Bounds on ground-state correlations in the Kondo–Hubbard model on the diamond chain with flux π at n = 1

Spin-½ electrons move on an infinite one-dimensional lattice with sites A, B and C in each cell. Each site i also has a localized spin ½, labelled i′. Each cell's bonds, with the far end's cell offset in brackets, are A–B, A–C, B–A(1), with t = 1; C–A(1), with t = −1. Coordination numbers are 4 for A, and 2 for B and C.

  H = −Σ_bonds t T_ij + Σ_sites [(U/2) q_i² + J_K S_i·S_i′],

with T_ij = Σ_σ (c†_iσ c_jσ + h.c.), q_i = n_i − 1 and S_i the spin at i. Here U = 6 and J_K = 2. There is n = 1 electron per site, and e is the ground-state energy per site. What can be proved about ⟨S(B0)·S(B0′)⟩ and ⟨q(B0)²⟩ and about other local means, in any ground state averaged over the translations and point symmetries of H? Sites are named by position, so B1 is site B of cell 1.

Bounds and proved ranges are rounded outwards (lower ends down, upper ends up). Percentages and ratios come from the printed numbers.

Averaging also over spin rotations and the particle–hole symmetry changes none of the means bounded here. The state's expectation values (moments) have the given density, and obey four more kinds of constraint. Minimizing and maximizing a mean over all symmetric moments that do so is a semidefinite program, whose dual certifies the range. Symmetries may change signs of c, so within a type a hopping on a bond of opposite t counts with a minus sign.

Positivity: ⟨O†O⟩ ≥ 0 for every O on one bond, and for all linear combinations of the following. Operators are taken from windows: those of radius 0 to 2, counted in bonds, around the sites A0 B0 hold 2, 6 and 9 sites. The largest supplies c_i; {b_i, S_i′ c_i}. That of radius 1 supplies S_i; {n_i, n_i², S_i S_i′}; c_i c_i; c†_i c_j; c_i c_j; q_i c_j; S_i c_j; c†_i c_j c_j; S_i S_j; q_i c_l. Here a pair i, j is a bond; l is two bonds from i; b_iσ = (2n_i,−σ − 1)c_iσ. Adjoints and all spin components are included, and an index may be primed. These involve 815 moments and give e ≥ −1.67085.

Energy: a ground state lies below every trial state. Uncorrelated sites, filled at random so as to minimize just the on-site terms, have energy −1.5. A Fermi sea among frozen local spins (hardly any net spin) gives e ≤ −0.86937. Matrix-product states of bond dimension 16, 40 and 100 give e ≤ −1.65845, −1.66084 and −1.66102. So the moments' energy is held below −1.66102.

Stationarity: ⟨[H, O]⟩ = 0 for every number-conserving O. A search among O of low degree gave 18 independent equations with no new moments, raising the bound to −1.66744.

Stability: the state is a ground state of H − μN for some chemical potential μ, so ⟨O†[H − μN, O]⟩ ≥ 0. This is imposed for linear combinations of one-site operators from the window of radius 1. Particle–hole symmetry allows μ = 0, so they may add or remove particles. For Hermitian O it is the sum rule ⟨[O, [H, O]]⟩ ≥ 0:
  O = q(B0) gives 2⟨T(A0,B0)⟩ ≥ 0;
  O = Sᶻ(B0) gives 0.5⟨T(A0,B0)⟩ − (4/3)⟨S(B0)·S(B0′)⟩ ≥ 0.

The table has the proved ranges as constraints are added, and then as some are weakened again.
constraints | ⟨S(B0)·S(B0′)⟩ | ⟨q(B0)²⟩ | seconds
single bonds and energy | −0.7466 to −0.0394 | 0.0040 to 0.4043 | 0.1
positivity and energy | −0.7317 to −0.6886 | 0.0187 to 0.0497 | 4
+ stationarity | −0.7255 to −0.7065 | 0.0274 to 0.0354 | 4
+ stability | −0.7255 to −0.7067 | 0.0274 to 0.0354 | 4
all four, with the mean-field ceiling −0.86937 | −0.7279 to −0.4673 | 0.0235 to 0.1885 | 4
no energy ceiling | −0.7279 to −0.4673 | 0.0235 to 0.1885 | 4
no energy ceiling and no stability | −0.7302 to 0.2500 | 0.0000 to 1.0000 | 3
For ⟨S(B0)·S(B0′)⟩, stationarity narrows the range by 56%, and stability then narrows it by 1.1%. With no ceiling it is 14 times as wide, and there stability cuts 73% of the range. For ⟨q(B0)²⟩, stationarity narrows the range by 74%. With no ceiling it is 21 times as wide, and there stability cuts 84% of the range.

With all constraints, and P_ij = c†_i↑ c†_i↓ c_j↓ c_j↑ + h.c., the proved ranges are these, beside uncertified values.
mean | bonds apart | proved range | best trial state | mean field
⟨q(B0)²⟩ | 0 | 0.0274 to 0.0354 | 0.0293 | 0.0749
⟨q(A0)²⟩ | 0 | 0.053 to 0.069 | 0.056 | 0.144
⟨T(A0,B0)⟩ | 1 | 0.251 to 0.303 | 0.261 | 0.536
⟨S(B0)·S(B0′)⟩ | 0 | −0.7255 to −0.7067 | −0.7225 | −0.2305
⟨S(A0)·S(A0′)⟩ | 0 | −0.703 to −0.670 | −0.696 | −0.211
⟨S(A0)·S(B0)⟩ | 1 | −0.070 to −0.024 | −0.042 | −0.222
⟨S(A0′)·S(B0′)⟩ | 1 | −0.089 to −0.027 | −0.056 | −0.250
⟨S(A0′)·S(A1′)⟩ | 2 | −0.142 to 0.163 | 0.009 | 0.250
⟨S(B0′)·S(C0′)⟩ | 2 | −0.105 to 0.113 | 0.009 | 0.250
⟨S(B0)·S(C1)⟩ | 2 | −0.094 to 0.105 | 0.003 | 0.213
⟨S(A0)·S(A1)⟩ | 2 | −0.115 to 0.139 | 0.006 | 0.178
⟨S(B0′)·S(C1′)⟩ | 2 | −0.106 to 0.115 | 0.005 | 0.250
⟨q(A0) q(B0)⟩ | 1 | −0.0185 to −0.0112 | −0.0137 | −0.0359
⟨q(B0) q(C1)⟩ | 2 | −0.008 to 0.008 | −0.0003 | −0.001
⟨P(A0,B0)⟩ | 1 | 0.0110 to 0.0183 | 0.0137 | 0.0359

The sign of the spin correlation is antiferromagnetic for ⟨S(B0)·S(B0′)⟩, ⟨S(A0)·S(A0′)⟩, ⟨S(A0)·S(B0)⟩ and ⟨S(A0′)·S(B0′)⟩, and left open for ⟨S(A0′)·S(A1′)⟩, ⟨S(B0′)·S(C0′)⟩, ⟨S(B0)·S(C1)⟩, ⟨S(A0)·S(A1)⟩ and ⟨S(B0′)·S(C1′)⟩. The ranges prove, for instance, ⟨q(A0)²⟩ > ⟨q(B0)²⟩ and ⟨S(A0)·S(A0′)⟩ > ⟨S(B0)·S(B0′)⟩. They exclude the mean-field value of 14 of these means. The energy itself is known to 4.0% of the 0.16102 gained over the uncorrelated sites: −1.66744 ≤ e ≤ −1.66102.